Weighted clusters for the mixed-spin (1/2, 1) Heisenberg model on a partly bond-decorated trellis lattice, J = (1, 1, 1)

Spins 1/2 (A sites) and 1 (B sites) sit on the infinite trellis lattice with an extra site on each bond of one kind. Its 2D cell has four sites (A1, A2, B1, B2), and B2(1,0) is B2 shifted by (1,0) cells. Each cell's seven bonds form three symmetry classes:
class 1, J₁ = 1: A1–B2, A1–B2(1,0), A2–B1, A2–B1(1,0) (making chains)
class 2, J₂ = 1: A1–A2, A1–A2(1,0) (original bonds, making chains)
class 3, J₃ = 1: A1–A2(0,1) (original bonds, making dimers)
H = Σ J Sᵢ·Sⱼ counts each bond once, with ħ = 1. Bound the ground-state energy per site, e.

Bounds are rounded outwards (lower ones down, upper ones up). Gaps and percentages come from the printed numbers.

Let c₁, c₂, c₃ be the means of ⟨S·S⟩ over each class. Then e = c₁ + 0.5 c₂ + 0.25 c₃. Adding angular momenta shows 2c₁ + c₃ ≥ −7/4 on a three-arm star (A1, A2(0,1), B2, B2(1,0)) and 2c₁ + 2c₂ ≥ −2 on a four-arm star (A1, A2, A2(1,0), B2, B2(1,0)). Multiplying by 0.25 and 0.25 and summing gives e ≥ −0.9375.

Any state bounds e from above. These repeat a unit along the given cell vectors, perhaps with commuting or disjoint gates on top, so that interval arithmetic can evaluate them on the infinite lattice.
optimized unit | repeated by | e ≤
four unentangled spins | (1,0) (0,1) | −0.6875 + 10⁻⁶
four spins with 7 commuting gates exp(−iθSᶻSᶻ), one a bond, in local axes | (1,0) (0,1) | −0.8422
one 12-site cluster | (3,0) (1,−1) | −0.8221
two 12-site clusters joined by one 4-site and four 3-site gates | (2,1) (2,−2) | −0.8549

For Anderson's cluster bound, spread one cell's total couplings, 4 for c₁, 2 for c₂ and 1 for c₃, over the matching terms in a cluster, to make an operator W. Averaged over its symmetry copies, ⟨W⟩ = 4e in the ground state, so e ≥ λ/4 for its lowest eigenvalue λ. The weights can be tuned, and other terms added with weights that cancel over equivalent places, since neither changes that average. These are six of 48 clusters tried with tuned weights, each the best trade-off of bound and simplicity in its size range, except VI, picked as a weaker contrast:
I, a class-1 bond with three of its five neighbours: A1, B2, B2(1,0), A2, A2(0,1)
II, A1 with its five neighbours: A1, A2(0,1), B2, B2(1,0), A2, A2(1,0)
III, A1 with its five neighbours and two further sites: A1, A2(0,1), B2, B2(1,0), A2, A2(1,0), A1(1,0), A1(−1,0)
IV, A1 with its five neighbours and five further sites: A1, A2(0,1), A2, A2(1,0), B1(1,0), B2, B2(1,0), A1(1,0), A1(−1,0), A2(1,1), A2(−1,1)
V, a class-2 bond with its eight neighbours and two further sites: A1, A2, B2, B1(1,0), A1(−1,0), A2(1,0), B1, B2(1,0), A1(0,−1), A2(0,1), A1(1,0), A2(−1,0)
VI, a hexagon with six of its ten neighbours: A1, B2, A1(−1,0), A2(−1,1), B1(0,1), A2(0,1), A2, A1(−1,1), A1(0,1), A2(1,0), A2(−1,0), A1(−2,1)

The table has certified lower bounds on e, with the number of free weights in brackets. The gap is from a row's best bound to the best trial state's energy, relative to that energy's magnitude, 0.8549.
cluster | sites | bonds by class | equal weights | tuned weights | added pair terms | added four-site terms | gap | seconds
I | 5 | 2+1+1 | −0.9271 | −0.9271 (1) | −0.9271 (2) | −0.9271 (3) | 8.4% | <0.1
II | 6 | 2+2+1 | −0.9056 | none free | none free | none free | 5.9% | <0.1
III | 8 | 4+4+1 | −0.9980 | −0.9031 (2) | −0.9031 (3) | −0.9030 (4) | 5.6% | 0.1
IV | 11 | 6+4+3 | −0.9953 | −0.9025 (4) | −0.8947 (12) | −0.8946 (57) | 4.6% | 6
V | 12 | 8+5+2 | −0.9818 | −0.8997 (5) | −0.8972 (16) | not run | 4.9% | 4
VI | 12 | 4+8+2 | −1.0629 | −1.0624 (1) | −1.0621 (4) | −1.0621 (14) | 24% | 1
On IV, tuned weights close 66% of the gap from −0.9953, added pair terms 5.6% and added four-site terms 0.071%. The 11 sites of IV beat the 12 of VI by 0.1675.

Number the sites of III from 1 to 8. Each row's terms share its weight evenly.
for | terms | equal weight | mean in a ground state of that W | tuned weight
c₁ | 1–3, 1–4 | 2 | −0.631 | 3.8
c₁ | 3–8, 4–7 | 2 | −0.919 | 0.2
c₂ | 1–5, 1–6 | 1 | −0.256 | 2.1
c₂ | 5–8, 6–7 | 1 | −0.291 | −0.1
c₃ | 1–2 | 1 | −0.344 | 1
Equal weights let c₁ be −0.919 on 3–8 but −0.631 on the equivalent 1–3. Tuning gives these two terms the weights 0.10 and 1.9, and both means become −0.706 in a mixture of the tuned W's lowest states. For total Sᶻ = 0, 1, 2, 3, 4, W's lowest levels are −3.6129, −3.6129, −3.6129, −3.5379, −3.4370, and no other sector goes below the least of them. With these rounded weights, interval Cholesky factorization proves W ≥ −3.6129, so e ≥ −0.9033. The table's −0.9031 comes from a separate certificate, with the weights tuned to seven decimals.

The best lower bound is the table's entry for IV with added four-site terms, whose certificate isn't printed. So −0.8946 ≤ e ≤ −0.8549, which is 0.1674 to 0.2071 below the unentangled state's −0.6875. Quantum Monte Carlo on 800 sites at temperature 1/20 gives an uncertified −0.8610 ± 0.0001, 85% of the way from the lower bound to the upper.
uncertified mean | optimum of cluster IV | best trial state | difference × coefficient in e
c₁ | −0.7018 | −0.6772 | 0.0246
c₂ | −0.2608 | −0.2469 | 0.0070
c₃ | −0.2495 | −0.2171 | 0.0081
The last column adds up to 0.0397, which is cluster IV's gap.

Retuning cluster IV, without added terms, at other values of J₂ gives these bounds, beside its uncertified means:
J₂ | e ≥ | c₁ | c₂ | c₃
0.25 | −0.8180 | −0.73 | −0.18 | −0.26
0.5 | −0.8425 | −0.72 | −0.21 | −0.26
0.75 | −0.8709 | −0.72 | −0.24 | −0.26
1.25 | −0.9368 | −0.69 | −0.28 | −0.26
1.5 | −0.9735 | −0.68 | −0.30 | −0.26
2 | −1.0527 | −0.66 | −0.33 | −0.25
Used as a trial state at another J₂, the original ground state has energy e + (0.5 c₂)(J₂ − 1), which can't be below that row's bound. Since e ≤ −0.8549, J₂ = 2 gives c₂ ≥ (−1.0527 + 0.8549)/0.5 ≥ −0.396 and J₂ = 0.25 gives c₂ ≤ (−0.8180 + 0.8549)/(−0.375) ≤ −0.098.